Bottom of the lowest band, from local energies, in a body-centred cubic lattice with space group I23

A particle in the infinite continuum has H = −∇² + V, where

V = 5 C₁ + 1.5 C₂
C₁ = sin 2x sin y sin z + cyclic
C₂ = cos(3x + y) + cos(3x − y) + cyclic

Lengths are in units of a/2π and energies of (2πħ/a)²/2m, for a cube of side a. Reciprocal vectors G = (h, j, l) have integer entries with h + j + l even, and |G|² = h² + j² + l². Bound the least energy E₀, which is measured from V's mean. “+ cyclic” adds the two images, under x → y → z → x, of all the terms before it in its sum.

Bounds are rounded outwards (lower ones down, upper ones up). Percentages come from the printed numbers.

Term by term V ≥ −(5×3 + 1.5×6) = −24, and subdividing the cell proves V ≥ v = −14.5. To improve on E₀ ≥ −14.5, write H = (∇ + ∇S)†·(∇ + ∇S) + ε, with S real and periodic. Here ε = V + ∇²S − |∇S|² is the local energy of exp(−S). The first term is nonnegative and annihilates exp(−S), so min ε ≤ E₀ ≤ max ε (Barta).

Build S from C₁ and C₂. Each symmetrized wave C below has −∇²C = tC, so its coefficient in ∇Cᵢ·∇Cⱼ is that in CᵢCⱼ times (tᵢ + tⱼ − t)/2.

wave | t | size at most
C₁ | 6 | 3
C₂ | 10 | 6
C₃ = cos(x + y) + cos(x − y) + cyclic | 2 | 6
C₄ = cos 2x + cos 2y + cos 2z | 4 | 3
C₅ = cos 2x cos y cos z + cyclic | 6 | 3
C₆ = cos(2x + 2y) + cos(2x − 2y) + cyclic | 8 | 6
C₇ = cos(3x + z) + cos(3x − z) + cyclic | 10 | 6
C₈ = sin 2x sin 2y sin 2z | 12 | 1
C₉ = cos 3x cos 2y cos z + cyclic | 14 | 3
C₁₀ = cos 3x cos y cos 2z + cyclic | 14 | 3
C₁₁ = sin 3x sin y sin 2z + cyclic | 14 | 3
C₁₂ = cos 4x + cos 4y + cos 4z | 16 | 3
C₁₃ = sin 4x sin y sin z + cyclic | 18 | 3
C₁₄ = cos(3x + 3y) + cos(3x − 3y) + cyclic | 18 | 6
C₁₅ = cos(4x + 2y) + cos(4x − 2y) + cyclic | 20 | 6
C₁₆ = cos(4x + 2z) + cos(4x − 2z) + cyclic | 20 | 6
C₁₇ = cos 3x cos 3y cos 2z + cyclic | 22 | 3
C₁₈ = cos 4x cos 2y cos 2z + cyclic | 24 | 3
C₁₉ = sin 4x sin 2y sin 2z + cyclic | 24 | 3
C₂₀ = sin 4x sin 3y sin z + cyclic | 26 | 3
C₂₁ = cos 4x cos y cos 3z + cyclic | 26 | 3
C₂₂ = sin 5x sin 2y sin z + cyclic | 30 | 3
C₂₃ = cos 6x + cos 6y + cos 6z | 36 | 3
C₂₄ = cos(6x + 2y) + cos(6x − 2y) + cyclic | 40 | 6

C₁² = 3/8 + (1/8) C₃ − (1/4) C₄ − (1/4) C₅ + (1/16) C₆ − (1/8) C₂ − (1/8) C₇ + (1/4) C₉ + (1/4) C₁₀ − (1/8) C₁₂ + (1/8) C₁₄ + (1/16) C₁₅ + (1/16) C₁₆ − (1/4) C₁₇ − (1/8) C₁₈, so |∇C₁|² = 9/4 + (5/8) C₃ − C₄ − (3/4) C₅ + (1/8) C₆ − (1/8) C₂ − (1/8) C₇ − (1/4) C₉ − (1/4) C₁₀ + (1/4) C₁₂ − (3/8) C₁₄ − (1/4) C₁₅ − (1/4) C₁₆ + (5/4) C₁₇ + (3/4) C₁₈
C₁C₂ = −C₁ − (3/2) C₈ − (1/2) C₁₁ + (1/2) C₁₃ + (1/2) C₁₉ + (1/2) C₂₀ + (1/2) C₂₂, so ∇C₁·∇C₂ = −5 C₁ − 3 C₈ − (1/2) C₁₁ − (1/2) C₁₃ − 2 C₁₉ − (5/2) C₂₀ − (7/2) C₂₂
C₂² = 3 + C₄ + 4 C₉ + 4 C₂₁ + C₂₃ + (1/2) C₂₄, so |∇C₂|² = 30 + 8 C₄ + 12 C₉ − 12 C₂₁ − 8 C₂₃ − 5 C₂₄

For S = s₁C₁ + s₂C₂, ε has mean −2.25 s₁² − 30 s₂², and its terms include C₁ times 5 − 6 s₁ + 10 s₁s₂ and C₂ times 1.5 − 10 s₂ + 0.125 s₁².

The coefficients 5/6 and 0.15 would make ∇²S cancel V. Tuned for a term-by-term estimate, S = 0.18 C₁ + 0.12 C₂ gives
ε = −0.5049 + 4.136 C₁ + 0.30405 C₂ − 0.02025 C₃ − 0.0828 C₄ + 0.0243 C₅ − 0.00405 C₆ + 0.00405 C₇ + 0.1296 C₈ − 0.1647 C₉ + 0.0081 C₁₀ + 0.0216 C₁₁ − 0.0081 C₁₂ + 0.0216 C₁₃ + 0.01215 C₁₄ + 0.0081 C₁₅ + 0.0081 C₁₆ − 0.0405 C₁₇ − 0.0243 C₁₈ + 0.0864 C₁₉ + 0.108 C₂₀ + 0.1728 C₂₁ + 0.1512 C₂₂ + 0.1152 C₂₃ + 0.072 C₂₄.
The waves add up to at most 18.223 in size, so E₀ ≥ −18.73, which is no better than v.

Tuned for the true minimum, S = 0.55 C₁ + 0.099 C₂ gives
ε = −0.974655 + 2.2445 C₁ + 0.5478125 C₂ − 0.1890625 C₃ + 0.224092 C₄ + 0.226875 C₅ − 0.0378125 C₆ + 0.0378125 C₇ + 0.3267 C₈ − 0.041987 C₉ + 0.075625 C₁₀ + 0.05445 C₁₁ − 0.075625 C₁₂ + 0.05445 C₁₃ + 0.1134375 C₁₄ + 0.075625 C₁₅ + 0.075625 C₁₆ − 0.378125 C₁₇ − 0.226875 C₁₈ + 0.2178 C₁₉ + 0.27225 C₂₀ + 0.117612 C₂₁ + 0.38115 C₂₂ + 0.078408 C₂₃ + 0.049005 C₂₄.
Subdivision proves −5.93 ≤ ε ≤ 3.1 everywhere.

Since min ε is concave in S, it can be maximized numerically, and then proved by subdivision. The listed waves join S in order of their terms' sizes in the last ε above. The shortfall is measured from the upper end of −3.696 ≤ E₀ ≤ −3.695, which Ritz's method and a Schur complement give in 501 fully symmetric functions (the ground state is positive, so it has that symmetry).

waves in S | rounded coefficients of C₁, C₂ | E₀ ≥ | relative shortfall | time
C₁ and C₂ | 0.55, 0.100 | −5.93 | 60% | 0.4 s
+ C₃, C₂₂ | 0.54, 0.15 | −5.55 | 50% | 3.3 s
+ C₅, C₁₇, C₂₀ | 0.53, 0.16 | −5.08 | 37% | 0.6 s
+ C₄, C₁₄, C₁₅, C₁₈, C₁₉ | 0.71, 0.093 | −4.46 | 21% | 0.6 s
+ C₆, C₇, C₈, C₉, C₁₀, C₁₁, C₁₂, C₁₃, C₁₆, C₂₁, C₂₃, C₂₄ | 0.78, 0.11 | −4.13 | 12% | 1.2 s

Add one wave to C₁ and C₂ and optimize again, for six of the 22 others. C₅ with a rounded coefficient of −0.050 gives E₀ ≥ −5.85 (removing 3.6% of the shortfall), C₂₀ with 0.0090 gives −5.62 (14%) and C₂₂ with 0.040 gives −5.72 (9.4%). C₃, C₁₄ and C₁₇ each remove little or nothing.

Second-order perturbation theory gives −5²×(3/8)/6 − 1.5²×3/10 ≈ −2.238, which is provably too high, by about 39% of |E₀|.